The equation of state of the depleted Kondo model on the square lattice of plaquettes

Spin-½ electrons move on an infinite two-dimensional lattice with sites A, B, C and D in each cell. Each site i of kind A or D also has a localized spin ½, labelled i′. Each cell's bonds, with the far end's cell offset in brackets, are of two types:
  α (in plaquettes): A–B, A–C, B–D, C–D, with t = 1
  β (between plaquettes): B–A(1,0), D–C(1,0), C–A(0,1), D–B(0,1), with t = 0.8
Each site has four bonds.

  H = −Σ_bonds t T_ij + Σ_sites J_K S_i·S_i′,

with T_ij = Σ_σ (c†_iσ c_jσ + h.c.), n_i = n_i↑ + n_i↓ and S_i the spin at i. Here J_K = 6 on A and D; J_K = 0 on B and C. Let e(n) be the ground-state energy per site at n electrons per site. What do bounds on it prove about the chemical potential, the charge gap at n = 3/2 and phase separation?

Bounds are rounded outwards (lower ones down, upper ones up), and the lines' intercepts down. Percentages come from the printed numbers.

Lower bounds come from Anderson's argument. In a symmetry-averaged state equivalent terms have equal means, so one cell of H − μ Σ n_i has the same mean as any cluster operator h with the same total coefficient for each type of term. That mean is at least the lowest level of h over all particle numbers. The equivalent sites are A ~ D and B ~ C. The coefficients are optimized on the sites B00 D00 A10, and then on B00 C00 D00 B01 C10, in 0.2 s a point. Sites are named by position, so B10 is site B of cell (1,0). Upper bounds are from mean-field states or strips in matrix-product states of bond dimension up to 64. The gap between the two is given relative to the energy that the upper bound gains over uncorrelated sites, filled at random so as to minimize just the on-site terms.

At n = 3/2, with sites numbered from 1 as listed, the coefficients on three sites, at μ = 5.13, round to
  h = −4 T_12 − 3.2 T_13 + 6.15 S_2·S_2′ + 5.85 S_3·S_3′ − 5.4 n_2 − 4.86 n_3 − 10.26 n_1.
With 0, 1, 2, … electrons the lowest levels are about 0.00, −14.83, −27.70, −36.20, −42.247, −42.249, −41.04. The proved minimum gives e ≥ [−42.2490 + 5.13 × 6]/4 ≥ −2.868. A separate certificate, not shown, has less rounded coefficients, and its own minimum over all particle numbers gives −2.867.

The table's other lower bounds, including all those on 5 sites, come from separate certificates that are not shown. Unless stated otherwise, what follows uses the better lower bound in each row. Each certificate holds at every density, as a line of slope μ below e(n).
n | lower bound, 3 sites | lower bound, 5 sites | upper bound | uncorrelated sites | gap | the better bound's line
1/4 | −1.548 | −1.624 | −1.311 | −1.125 | 127% | −0.001 − 6.189n
1/2 | −2.867 | −2.597 | −2.508 | −2.250 | 34% | −2.291 − 0.612n
3/4 | −3.404 | −2.671 | −2.558 | −2.250 | 37% | −2.671
1 | −3.628 | −2.671 | −2.562 | −2.250 | 35% | −2.671
5/4 | −3.404 | −2.671 | −2.558 | −2.250 | 37% | −2.671
3/2 | −2.867 | −2.597 | −2.508 | −2.250 | 34% | −3.515 + 0.612n
7/4 | −1.548 | −1.624 | −1.311 | −1.125 | 127% | −12.379 + 6.189n
Exactly, e(0) = 0 and e(2) = 0.

Since e is convex, its slopes on either side of n lie between those of any chords to a lower and a higher density. The best chords give:
  n = 1/4: μ ≥ (−1.548 − 0)/0.25 ≥ −6.20 and μ ≤ (−2.508 + 1.548)/0.25 ≤ −3.84
  n = 1/2: μ ≥ (−2.597 + 1.311)/0.25 ≥ −5.15 and μ ≤ (−2.558 + 2.597)/0.75 ≤ 0.06
  n = 3/4: μ ≥ (−2.671 + 2.508)/0.25 ≥ −0.66 and μ ≤ (−2.508 + 2.671)/0.75 ≤ 0.22
  n = 1: μ ≥ (−2.671 + 2.508)/0.5 ≥ −0.33 and μ ≤ (−2.508 + 2.671)/0.5 ≤ 0.33
  n = 5/4: μ ≥ (−2.671 + 2.508)/0.75 ≥ −0.22 and μ ≤ (−2.508 + 2.671)/0.25 ≤ 0.66
  n = 3/2: μ ≥ (−2.597 + 2.558)/0.75 ≥ −0.06 and μ ≤ (−1.311 + 2.597)/0.25 ≤ 5.15
  n = 7/4: μ ≥ (−1.548 + 2.508)/0.25 ≥ 3.84 and μ ≤ (0 + 1.548)/0.25 ≤ 6.20
The charge gap at n = 3/2, the jump of the slope, is at most 5.15 + 0.06 = 5.21. Chords cannot show that it is positive.

If two densities coexist, e is linear between them. That rules out these pairs, and any that enclose them:
  0 and 1/2: mixed with weights 1/2 and 1/2, they have energy at least −1.299, but e(1/4) ≤ −1.311;
  1/4 and 3/4: mixed with weights 1/2 and 1/2, they have energy at least −2.110, but e(1/2) ≤ −2.508;
  5/4 and 7/4: mixed with weights 1/2 and 1/2, they have energy at least −2.110, but e(3/2) ≤ −2.508;
  3/2 and 2: mixed with weights 1/2 and 1/2, they have energy at least −1.299, but e(7/4) ≤ −1.311.

At a given μ the density minimizes e − μn. A line a + sn and a trial value Φ of e − μn then require a + (s − μ)n ≤ Φ.
  At μ = −3.5 the state with n = 1/2 reaches −0.758, so n ≥ (−0.758 + 0.001)/(−6.189 + 3.5) ≥ 0.28 and n ≤ (−0.758 + 2.291)/(−0.612 + 3.5) ≤ 0.54.
  At μ = −1 the state with n = 1/2 reaches −2.008, so n ≥ (−2.008 + 0.001)/(−6.189 + 1) ≥ 0.38 and n ≤ (−2.008 + 2.671)/(0 + 1) ≤ 0.67.
  At μ = 1 the state with n = 3/2 reaches −4.008, so n ≥ (−4.008 + 2.671)/(0 − 1) ≥ 1.33 and n ≤ (−4.008 + 12.379)/(6.189 − 1) ≤ 1.62.
  At μ = 3.5 the state with n = 3/2 reaches −7.758, so n ≥ (−7.758 + 3.515)/(0.612 − 3.5) ≥ 1.46 and n ≤ (−7.758 + 12.379)/(6.189 − 3.5) ≤ 1.72.